A correlation in the attractive lattice gas on the sodalite net with two types of bond

The infinite sodalite net has sites A to F in each cell (x,y,z). With a bare letter meaning cell 0, the bonds of type 1 are the translates of A–C, A–D(1,0,0), B–C(0,1,0), B–D, C–E, C–F(1,0,0), D–E(0,1,0) and D–F; those of type 2 are the translates of A–B, A–E(0,0,−1), B–F(0,0,−1) and E–F. Each site holds n = 0 or 1 particles. The Boltzmann weight has a factor 2^(nᵢnⱼ) for each bond of type 1, (4/3)^(nᵢnⱼ) for each bond of type 2 and (1/3)^nᵢ for each site. Bound ⟨nᵢnⱼ⟩ on sites B and D, averaged over the lattice's symmetries, in any periodic Gibbs state.

Bounds are rounded outwards (lower ones down, upper ones up), and the gaps between them come from the printed numbers.

Averaging over lattice symmetries keeps a state Gibbs. In a Gibbs state any finite set of free sites has Boltzmann probabilities given its boundary (the Dobrushin–Lanford–Ruelle equations), but the boundary's distribution is unknown. So any quantity's average lies between its least and greatest conditional mean, and terms that average to zero by symmetry may be added to it first. The tables give these conditional means, with one boundary state for each distinct row of means, and in each ⟨X⟩ is the wanted average.

Let site 0 = A be free, with the boundary 1 = C, 2 = D(1,0,0), 3 = B, 4 = E(0,0,−1). Take X = (n₀n₁ + n₀n₂)/2, Y = n₀ and V = (n₃ + n₄)/2. By symmetry ⟨Y⟩ = ⟨V⟩.
boundary | odds 0:1 | X | Y | V | X + (1/7)(Y − V)
0000 | 3:1 | 0 | 1/4 | 0 | 0.036
0001 | 9:4 | 0 | 4/13 | 1/2 | −0.027
0011 | 27:16 | 0 | 16/43 | 1 | −0.090
0100 | 3:2 | 1/5 | 2/5 | 0 | 0.257
0101 | 9:8 | 4/17 | 8/17 | 1/2 | 0.231
0111 | 27:32 | 16/59 | 32/59 | 1 | 0.206
1100 | 3:4 | 4/7 | 4/7 | 0 | 0.653
1101 | 9:16 | 16/25 | 16/25 | 1/2 | 0.660
1111 | 27:64 | 64/91 | 64/91 | 1 | 421/637
X is least at 0000, 0001 and 0011, so ⟨X⟩ ≥ 0. X + (1/7)(Y − V) is greatest at 1111, so ⟨X⟩ ≤ 421/637.

Let sites 0 = A and 1 = C be free, with the boundary 2 = D(1,0,0), 3 = B, 4 = E(0,0,−1), 5 = B(0,−1,0), 6 = E, 7 = F(1,0,0). Take X = n₀n₁, Y = n₀, V = (n₃ + n₄ + n₅ + n₆ + n₇)/5 and W = n₀n₂. By symmetry ⟨Y⟩ = ⟨V⟩ and ⟨X⟩ = ⟨W⟩.
boundary | odds 00:01:10:11 | X | Y | V | W | X + (2/3)(Y − V) + (7/20)(X − W) | X + (11/18)(Y − V) + (9/16)(X − W)
000000 | 9:3:3:2 | 2/17 | 5/17 | 0 | 0 | 0.355 | 0.36356
000001 | 9:6:3:4 | 2/11 | 7/22 | 1/5 | 0 | 0.324 | 0.356
000011 | 9:12:3:8 | 1/4 | 11/32 | 2/5 | 0 | 0.300 | 0.356
000111 | 9:24:3:16 | 4/13 | 19/52 | 3/5 | 0 | 0.259 | 0.337
001000 | 27:9:12:8 | 1/7 | 5/14 | 1/5 | 0 | 0.298 | 0.319
001001 | 27:18:12:16 | 16/73 | 28/73 | 2/5 | 0 | 0.285 | 0.332
001011 | 27:36:12:32 | 32/107 | 44/107 | 3/5 | 0 | 0.278 | 0.352
001111 | 27:72:12:64 | 64/175 | 76/175 | 4/5 | 0 | 0.250 | 0.348
011000 | 81:27:48:32 | 8/47 | 20/47 | 2/5 | 0 | 0.247 | 0.282
011001 | 81:54:48:64 | 64/247 | 112/247 | 3/5 | 0 | 0.252 | 0.315
011011 | 81:108:48:128 | 128/365 | 176/365 | 4/5 | 0 | 0.262 | 0.354
011111 | 81:216:48:256 | 256/601 | 304/601 | 1 | 0 | 0.246 | 0.36356
100000 | 9:3:6:4 | 2/11 | 5/11 | 0 | 5/11 | 0.389 | 0.306
100001 | 9:6:6:8 | 8/29 | 14/29 | 1/5 | 14/29 | 0.392 | 0.332
100011 | 9:12:6:16 | 16/43 | 22/43 | 2/5 | 22/43 | 0.398 | 0.362
100111 | 9:24:6:32 | 32/71 | 38/71 | 3/5 | 38/71 | 0.378 | 0.3636
101000 | 27:9:24:16 | 4/19 | 10/19 | 1/5 | 10/19 | 0.318 | 0.232
101001 | 27:18:24:32 | 32/101 | 56/101 | 2/5 | 56/101 | 0.337 | 0.278
101011 | 27:36:24:64 | 64/151 | 88/151 | 3/5 | 88/151 | 0.357 | 0.324
101111 | 27:72:24:128 | 128/251 | 152/251 | 4/5 | 152/251 | 0.347 | 0.337
111000 | 81:27:96:64 | 16/67 | 40/67 | 2/5 | 40/67 | 82/335 | 0.158
111001 | 81:54:96:128 | 128/359 | 224/359 | 3/5 | 224/359 | 0.279 | 0.221
111011 | 81:108:96:256 | 256/541 | 352/541 | 4/5 | 352/541 | 0.312 | 0.282
111111 | 81:216:96:512 | 512/905 | 608/905 | 1 | 608/905 | 0.310 | 0.306
X + (2/3)(Y − V) + (7/20)(X − W) is least at 111000, so ⟨X⟩ ≥ 82/335. X + (11/18)(Y − V) + (9/16)(X − W) is greatest at 100111, so ⟨X⟩ ≤ 0.3636.

Using every such identity gives a linear program for the boundary states' probabilities. Each row below adds one set of free sites, which replaces any that it contains. Gaps are relative to |⟨nᵢnⱼ⟩|, which is 0.317 at the last row's midpoint.
region added | unknowns | ⟨nᵢnⱼ⟩ ≥ | ⟨nᵢnⱼ⟩ ≤ | gap | time
each single site | 15 | 0.282 | 0.383 | 32% | 0.01 s
A, C | 40 | 0.306 | 0.331 | 7.9% | 0.01 s
A, B | 64 | 0.307 | 0.330 | 7.3% | 0.02 s
A, C, D(1,0,0) | 72 | 0.311 | 0.326 | 4.7% | 0.02 s
A, C, F(1,0,0) | 120 | 0.312 | 0.326 | 4.4% | 0.05 s
A, C, D(1,0,0), F(1,0,0) | 82 | 0.313 | 0.326 | 4.1% | 0.03 s
B(0,−1,0), D(0,−1,0), A, C, E | 600 | 0.3157 | 0.3186 | 0.91% | 0.7 s
B(0,−1,0), D(0,−1,0), A, C, E, F(1,0,0) | 600 | 0.3159 | 0.3186 | 0.85% | 1 s
B(0,−1,0), D(0,−1,0), A, C, E, D(1,0,0), F(1,0,0) | 594 | 0.3162 | 0.3184 | 0.69% | 2 s

In row 6, the range is [0.169, 0.498] from one region and its own symmetries alone, [0.307, 0.330] with identities between single sites and [0.313, 0.326] with those between pairs. With the weight 2^(nᵢnⱼ) changed to w^(nᵢnⱼ), row 6 gives [0.107, 0.110] at w = 5/4, [0.157, 0.164] at w = 3/2, [0.685, 0.697] at w = 3 and [0.918, 0.920] at w = 5.